Barta and Temple with polynomials for a Coulomb-plus-quadratic potential in a ball

(a) A particle in the unit ball, with ψ = 0 on the boundary, has H = −∇² + V with V = 1/r + 4r² (ħ²/2m = 1). E₀ is its lowest energy. Enclose E₀.
(b) As in (a), with V = 1/r + 8r².
(c) As in (a), with V = 1/r + 12r².

Bounds are rounded outwards (lower ones down, upper ones up), the second level without V is rounded down, and energy variances are rounded up. Gaps and percentages come from the rounded numbers as printed.

(a) The ground state has no node, so work among radial states. Here ∇²ψ = ψ″ + 2ψ′/r, with weight r².

If ψ > 0 inside, Barta's inequality gives E₀ ≥ inf U, where U = Hψ/ψ.

For ψ = (1 − r)(1 + r/2) = 1 − r/2 − r²/2, Hψ = 2/r + 5/2 − r/2 + 4r² − 2r³ − 2r⁴, and
  r(1 − r)(2 + r)(U − 21/2) = 4 − 16r + 19r²/2 + 37r³/2 − 4r⁴ − 4r⁵ = (r − 1/2)²[r(1 − r)(12 + 4r) + (7 − r/2)] + 16(r − 3/8)² + r/8 ≥ 0
so E₀ ≥ 21/2 = 10.5.

For ψ = (1 − r)(1 + 3r/2 − 4r²/3) = 1 + r/2 − 17r²/6 + 4r³/3, Hψ = 35/2 − 113r/6 + 16r²/3 + 2r³ − 34r⁴/3 + 16r⁵/3, and
  (6 + 9r − 8r²)(U − 51/4) = 57/2 − 491r/4 + 126r² + 36r³ − 32r⁴ = (r − 1/2)²[(1 − r)(28 + 32r) + 519/8] + (361/8)(r − 13/38)² ≥ 0
so E₀ ≥ 51/4 = 12.75.

Without V the second level of this sector is 4π² > 39. As
  r(V − 3) = 1 − 3r + 4r³ = (r − 1/2)²(4 + 4r) ≥ 0
H's second level is E₁ ≥ 39 + 3 = 42 = ρ. If E₁ ≥ ρ, then (H − E₀)(H − ρ) ≥ 0, so a state of mean energy η < ρ and variance σ² gives Temple's bounds η − σ²/(ρ − η) ≤ E₀ ≤ η.

For ψ = 1 − r², (H − 14)ψ = 1/r − 8 − r + 18r² − 4r⁴. Averaging over the normalized measure, ⟨rⁿ⟩ = 3/(n + 3). Then
  ‖ψ‖² = ⟨1 − 2r² + r⁴⟩ = 1 − 6/5 + 3/7 = 8/35
  (ψ, (H − 14)ψ) = ⟨1/r − 8 − 2r + 26r² + r³ − 22r⁴ + 4r⁶⟩ = 3/2 − 8 − 3/2 + 78/5 + 1/2 − 66/7 + 4/3 = 1/210
  ‖(H − 14)ψ‖² = ⟨1/r² − 16/r + 62 + 52r − 287r² − 44r³ + 388r⁴ + 8r⁵ − 144r⁶ + 16r⁸⟩ = 3 − 24 + 62 + 39 − 861/5 − 22 + 1164/7 + 3 − 48 + 48/11 = 4408/385
so η = 14 + (1/210)/(8/35) = 673/48 and σ² = (4408/385)/(8/35) − (1/48)² < 50.1. Thus E₀ ≥ 673/48 − 50.1/(42 − 673/48) > 12.23.

So 12.75 ≤ E₀ ≤ 14.03, a gap of 13% of the kinetic energy (9.89). Numerically (uncertified) E₀ ≈ 13.421. On the same scale the lower bounds 10.50, 12.75 and 12.23 miss it by 30%, 6.8% and 12%, and the upper by 6.2%.

(b) For ψ = (1 − r)(1 − 2r/9) = 1 − 11r/9 + 2r²/9, Hψ = 31/(9r) − 23/9 + 2r/9 + 8r² − 88r³/9 + 16r⁴/9, and
  r(1 − r)(9 − 2r)(U − 12) = 31 − 131r + 134r² + 48r³ − 88r⁴ + 16r⁵ = (r − 1/2)²[16r(r − 9/4)² + (124 − 109r)] ≥ 0
so E₀ ≥ 12.

For ψ = (1 − r)(1 + r − r²) = 1 − 2r² + r³, Hψ = 1/r + 12 − 14r + 9r² − 16r⁴ + 8r⁵, and
  r(1 + r − r²)(U − 40/3) = 1 − r/3 − 43r²/3 + 64r³/3 + 8r⁴ − 8r⁵ = (r − 5/12)²[r(1 − r)(20/3 + 8r) + 103r/6 + 143/27] + (313/3888 − 149r/2592) ≥ 0
so E₀ ≥ 40/3 > 13.3333.

As
  r(V − 93/25) = 1 − 93r/25 + 8r³ = (r − 2/5)²(25/4 + 8r) + 3r²/20 ≥ 0
H's second level is E₁ ≥ 39 + 93/25 > 42 = ρ.

For ψ = 1 + r/2 − 3r² + 3r³/2, (H − 15)ψ = 7/2 − 57r/2 + 109r²/2 − 37r³/2 − 24r⁴ + 12r⁵. Averaging over the normalized measure, ⟨rⁿ⟩ = 3/(n + 3). Then
  ‖ψ‖² = ⟨1 + r − 23r²/4 + 21r⁴/2 − 9r⁵ + 9r⁶/4⟩ = 1 + 3/4 − 69/20 + 9/2 − 27/8 + 3/4 = 7/40
  (ψ, (H − 15)ψ) = ⟨7/2 − 107r/4 + 119r²/4 + 199r³/2 − 479r⁴/2 + 549r⁵/4 + 201r⁶/4 − 72r⁷ + 18r⁸⟩ = 7/2 − 321/16 + 357/20 + 199/4 − 1437/14 + 1647/32 + 67/4 − 108/5 + 54/11 = −191/2464
  ‖(H − 15)ψ‖² = ⟨49/4 − 399r/2 + 4775r²/4 − 3236r³ + 15427r⁴/4 − 1129r⁵/2 − 11831r⁶/4 + 2196r⁷ + 132r⁸ − 576r⁹ + 144r¹⁰⟩ = 49/4 − 1197/8 + 2865/4 − 1618 + 46281/28 − 3387/16 − 11831/12 + 3294/5 + 36 − 144 + 432/13 = 4247/21840
so η = 15 + (−191/2464)/(7/40) = 31385/2156 and σ² = (4247/21840)/(7/40) − (955/2156)² < 0.915. Thus E₀ ≥ 31385/2156 − 0.915/(42 − 31385/2156) > 14.5237.

So 14.5237 ≤ E₀ ≤ 14.5571, a gap of 0.34% of the kinetic energy (9.89). Numerically (uncertified) E₀ ≈ 14.55145. On the same scale the lower bounds 12.0000, 13.3333 and 14.5237 miss it by 26%, 12% and 0.28%, and the upper by 0.057%.

(c) For ψ = (1 − r)(1 − 2r/5) = 1 − 7r/5 + 2r²/5, Hψ = 19/(5r) − 19/5 + 2r/5 + 12r² − 84r³/5 + 24r⁴/5, and
  r(1 − r)(5 − 2r)(U − 13) = 19 − 84r + 93r² + 34r³ − 84r⁴ + 24r⁵ = (r − 1/2)²[24r(r − 5/4)² + (76 − 139r/2)] ≥ 0
so E₀ ≥ 13.

For ψ = (1 − r)(1 + r − r²) = 1 − 2r² + r³, Hψ = 1/r + 12 − 14r + 13r² − 24r⁴ + 12r⁵, and
  r(1 + r − r²)(U − 225/16) = 1 − 17r/16 − 241r²/16 + 417r³/16 + 12r⁴ − 12r⁵ = (r − 3/8)²[r(1 − r)(9 + 12r) + 21r + 7] + (1/64)(1 − r)² ≥ 0
so E₀ ≥ 225/16 > 14.062.

As
  r(V − 17/4) = 1 − 17r/4 + 12r³ = 12r(r − 3/8)² + 9(r − 1/3)² + r/16 ≥ 0
H's second level is E₁ ≥ 39 + 17/4 > 43 = ρ.

For ψ = 1 + r/2 − 3r² + 3r³/2, (H − 16)ψ = 5/2 − 29r + 123r²/2 − 18r³ − 36r⁴ + 18r⁵. Averaging over the normalized measure, ⟨rⁿ⟩ = 3/(n + 3). Then
  ‖ψ‖² = ⟨1 + r − 23r²/4 + 21r⁴/2 − 9r⁵ + 9r⁶/4⟩ = 1 + 3/4 − 69/20 + 9/2 − 27/8 + 3/4 = 7/40
  (ψ, (H − 16)ψ) = ⟨5/2 − 111r/4 + 79r²/2 + 207r³/2 − 273r⁴ + 585r⁵/4 + 90r⁶ − 108r⁷ + 27r⁸⟩ = 5/2 − 333/16 + 237/10 + 207/4 − 117 + 1755/32 + 30 − 162/5 + 81/11 = −97/1760
  ‖(H − 16)ψ‖² = ⟨25/4 − 145r + 2297r²/2 − 3657r³ + 18585r⁴/4 − 36r⁵ − 5148r⁶ + 3510r⁷ + 648r⁸ − 1296r⁹ + 324r¹⁰⟩ = 25/4 − 435/4 + 6891/10 − 3657/2 + 7965/4 − 27/2 − 1716 + 1053 + 1944/11 − 324 + 972/13 = 991/2860
so η = 16 + (−97/1760)/(7/40) = 4831/308 and σ² = (991/2860)/(7/40) − (97/308)² < 1.89. Thus E₀ ≥ 4831/308 − 1.89/(43 − 4831/308) > 15.615.

So 15.615 ≤ E₀ ≤ 15.686, a gap of 0.72% of the kinetic energy (9.92). Numerically (uncertified) E₀ ≈ 15.6487. On the same scale the lower bounds 13.000, 14.062 and 15.615 miss it by 27%, 16% and 0.34%, and the upper by 0.38%.